Is there a gap in a chain of 3 species with biased exchange?

Each site of an infinite chain has the states |0⟩, |1⟩, |2⟩, and H = Σhᵢ, where hᵢ acts on 2 consecutive sites as 2P₁ + P₂ + P₃ + P₄, with orthogonal projectors on
P₁: |01⟩ − 4|10⟩
P₂: |02⟩ − 2|20⟩
P₃: |12⟩ − 4|21⟩
P₄: |11⟩
Bound Δ, the infimum of the positive spectrum over all finite defects and domain walls between zero-energy states.

All bounds are rounded outwards (lower ones down, upper ones up). The percentage after “at least” comes from the printed bounds, and is rounded down.

The moves conserve the counts N(1) and N(2). Up to period 3, the repeating patterns on which no term acts are 0 and 2.

Upper bounds. H maps a finite defect in such patterns only to other shapes and positions of it, and any positive level among these is at least Δ (z is the Bloch phase per step, tried at ±1). A search of hundreds of defects for low levels gave these examples:
- …000 1 000… only hops, in steps of 1. On it 17H = 34 − 8z − 8z⁻¹. At z = 1 this is 18/17.
- …222 1 222… only hops, in steps of 1. On it 17H = 17 − 4z − 4z⁻¹. At z = 1 this is 9/17.
- …000 2 000… only hops, in steps of 1. On it 5H = 5 − 2z − 2z⁻¹. At z = 1 this is 1/5.

On 3 sites, h₁+h₂ splits the strings on which it acts into connected classes:
001 010 100: [[2,−8,0], [−8,34,−8], [0,−8,32]]/17, eigenvalues 0, 26/17, 42/17
002 020 200 (and 1 more with this spectrum): [[1,−2,0], [−2,5,−2], [0,−2,4]]/5, eigenvalues 0, 3/5, 7/5
011 101 110: [[19,−8,0], [−8,34,−8], [0,−8,49]]/17, characteristic polynomial (x − 2)(289x² − 1156x + 803), eigenvalues (34 − √353)/17, 2, (34 + √353)/17
012 021 102 120 201 210: [[15,−20,−40,0,0,0], [−20,97,0,0,−34,0], [−40,0,177,−34,0,0], [0,0,−34,73,0,−20], [0,−34,0,0,78,−40], [0,0,0,−20,−40,240]]/85, eigenvalues 0, 0.577, 0.737, 1.43, 2.29, …
111: 2
112 121 211: [[18,−4,0], [−4,17,−4], [0,−4,33]]/17, eigenvalues 13/17, 21/17, 2
122 212 221: [[1,−4,0], [−4,17,−4], [0,−4,16]]/17, eigenvalues 0, 13/17, 21/17

Lower bounds. Let εₘ be the least nonzero level of m consecutive terms with open ends. Terms more than 1 apart commute, so their products are ≥ 0, and ‖h‖ ≤ 2. Squaring the block and adding its translates, as Knabe did, then gives Δ ≥ (mεₘ − 2)/(m − 1), which no length below makes positive. Gosset and Mozgunov's weights j(m + 1 − j) on the terms give (28/27)(ε₆ − 3/14) at m = 6. A semidefinite program also finds a γ for which H² − γH splits into positive m-term pieces and positive distant products, so Δ ≥ γ.
m | largest matrix | εₘ ≥ | in the class of | Gosset–Mozgunov | unknowns in the program | γ | seconds
2 | 6 | 0.5769 | 012 | none | 4 | 0.199999 | 0.04
3 | 12 | 0.4165 | 0012 | none | – | not run | 0.01
4 | 30 | 0.3407 | 00012 | none | – | not run | 0.02
5 | 90 | 0.2990 | 000012 | 0.0145 | – | not run | 0.06
6 | 210 | 0.2735 | 0000012 | 0.0614 | – | not run | 0.2

A short certificate, checked exactly, is M = {h₁,h₂} + ΣᵢΣ_P aᵢ(P) g(P) Pᵢ ≥ 0, where h = Σg(P) P:
projector | g | a₁, a₂ | g − Σa
P₁ | 2 | 3/2, 3/10 | 1/5
P₂ | 1 | 2/5, 2/5 | 1/5
P₃ | 1 | 1/3, 7/15 | 1/5
P₄ | 1 | 1/2, 3/10 | 1/5
The anticommutators have total weight 1 at distance 1, as in H², and farther terms commute and have products ≥ 0. So the translates of M add up to at most H² − (1/5)H, and Δ ≥ 1/5. On each class of connected states on which a term acts, M is
001 010 100: [[51,−284,320], [−284,1711,−2300], [320,−2300,4080]]/1445, eigenvalues 0, 0.226, 3.82
002 020 200 (and 1 more with this spectrum): [[2,−6,4], [−6,18,−12], [4,−12,8]]/25, eigenvalues 0 (×2), 28/25
011 101 110: [[2057,−3560,640], [−3560,9542,−4328], [640,−4328,13957]]/2890, eigenvalues 0.189, 2.77, 5.89
012 021 102 120 201 210: eigenvalues 0, 0.000749, 0.0785, 1.22, 4.00, …
111: 14/5
112 121 211: [[5593,−3112,480], [−3112,4938,−4640], [480,−4640,21641]]/8670, eigenvalues 0.185, 0.881, 2.65
122 212 221: [[85,−400,240], [−400,1959,−1436], [240,−1436,1904]]/4335, eigenvalues 0, 0.120, 0.791

The certificate meets the last defect's level, so Δ = 1/5 exactly. The level ε₆ exceeds Δ by at least 36%.